Bosons with frustrated hopping on the triangular lattice at filling 1/2

Each site of the infinite triangular lattice holds any number of bosons, n = b†b. A site has 6 neighbours.
H = Σ_⟨ij⟩ K_ij + Σ u_i, with K_ij = b_i†b_j + h.c. and u = 20n(n − 1).
Bound e, the lowest energy per site at mean density ⟨n⟩ = 1/2.

Bounds and percentage ranges are rounded outwards (lower ends down, upper ends up). Gaps and other percentages come from the printed numbers.

Anderson's bound writes H as a sum of overlapping cluster Hamiltonians h, each at least its lowest level. Single bonds need no chemical potential here. Each h conserves N = Σ n, so small N can be diagonalized (levels at or near the minimum are rounded down, to certified floors). For the tail of large N, h is bounded by a sum of one-site floors, since ±K_ij ≤ n_i + n_j.
A bond has h = K₁₂ + (1/6)(u₁ + u₂). On |0, 2⟩, |1, 1⟩, |2, 0⟩ it is [20/3, √2, 0; √2, 0, √2; 0, √2, 20/3]. For N = 0…2 the lowest levels are 0, −1.0001, −0.554. For whole n the floor is (10/3)n² − (13/3)n ≥ 5n − 6 on each end, so h ≥ 5N − 12, which is at least 3 from N = 3 on. So e ≥ 3 × (−1.0001) ≥ −3.001.

Trial states bound e from above. The best Gutzwiller product of one-site states that was found has probabilities P(0), P(1), … ≈ 0.502, 0.497, 0.001, <0.001, … with |⟨b⟩| = 0.54; its phases are optimized over a 3-site cell. From its unrounded amplitudes, on-site energy 0.05925 and hopping −0.86722 give e ≤ −0.807. Products of clusters of 2 sites, holding 1/6 of the bonds, give −0.817. Those of 3 sites, holding 1/3 of the bonds, give −0.827.

In the table, a cluster's bonds first have equal weights within a class, each with its share of its ends. Then each u, n and bond gets its own weight. The chemical potential is optimized for every entry. Sectors up to the listed N are certified one by one. Gaps from the reweighted bounds to −0.827 are relative to T = 0.889, the size of the hopping energy in the cluster product.
clusters | sites | N ≤ | states in the largest sector | e ≥ (equal) | e ≥ (reweighted) | gap | seconds
bonds | 2 | 24 | 25 | −3.001 | −3.001 | 245% | 0.1
pairs of adjacent bonds | 3 | 5 | 21 | −2.319 | −2.319 | 168% | 0.09
triangles | 3 | 5 | 21 | −1.070 | −1.070 | 27% | 0.04
two triangles on one bond | 4 | 6 | 84 | −1.490 | −1.068 | 27% | 0.2

Once averaged over the lattice's symmetries, a state has the same ⟨n⟩, ⟨u⟩ and ⟨K⟩ throughout each class, and reweighting exploits that. The optimum of the equally weighted two triangles on one bond has these uncertified averages:
part | averages | its best share of the class's u or K
α: 2 sites of degree 2 | ⟨n⟩ = 0.50, ⟨u⟩ = 0.14 | 0.32
β: 2 sites of degree 3 | ⟨n⟩ = 0.50, ⟨u⟩ = 0.003 | 0.68
4 bonds α–β | ⟨K⟩ = −0.76 | 0.67
1 bond β–β | ⟨K⟩ = 0.46 | 0.33
After reweighting, ⟨u⟩ = 0.06 on sites and ⟨K⟩ = −0.38 on bonds. Leaving the weights of n, of u or of the bonds unoptimized gives −1.069, −1.070 or −1.461. With all weights free, also making equivalent sites agree on every P(n) up to n = 4 adds nothing visible. At the reweighted optimum (−1.068) the 4-site cluster has N = 2, and P(n) ≈ 0.501, 0.497, 0.002, <0.001, … on a site of degree 3, against 0.502, 0.497, 0.001, <0.001, … in the cluster product. Thus −1.068 ≤ e ≤ −0.827, and the Gutzwiller bound is too high by 2.2% to 30% of T.

With the hopping scaled by s, using reweighted two triangles on one bond:
s | e ≥ | Gutzwiller e ≤ | its largest |⟨b⟩|
1/4 | −0.255 | −0.191 | 0.51
1/2 | −0.518 | −0.389 | 0.52
3/4 | −0.790 | −0.594 | 0.53
5/4 | −1.354 | −1.028 | 0.55
3/2 | −1.645 | −1.256 | 0.56
2 | −2.245 | −1.734 | 0.57
As e is concave in s, the true hopping energy at s = 1 is at least (−2.245 + 0.827)/1 = −1.418 and at most (−0.827 + 0.255)/0.75 < −0.762.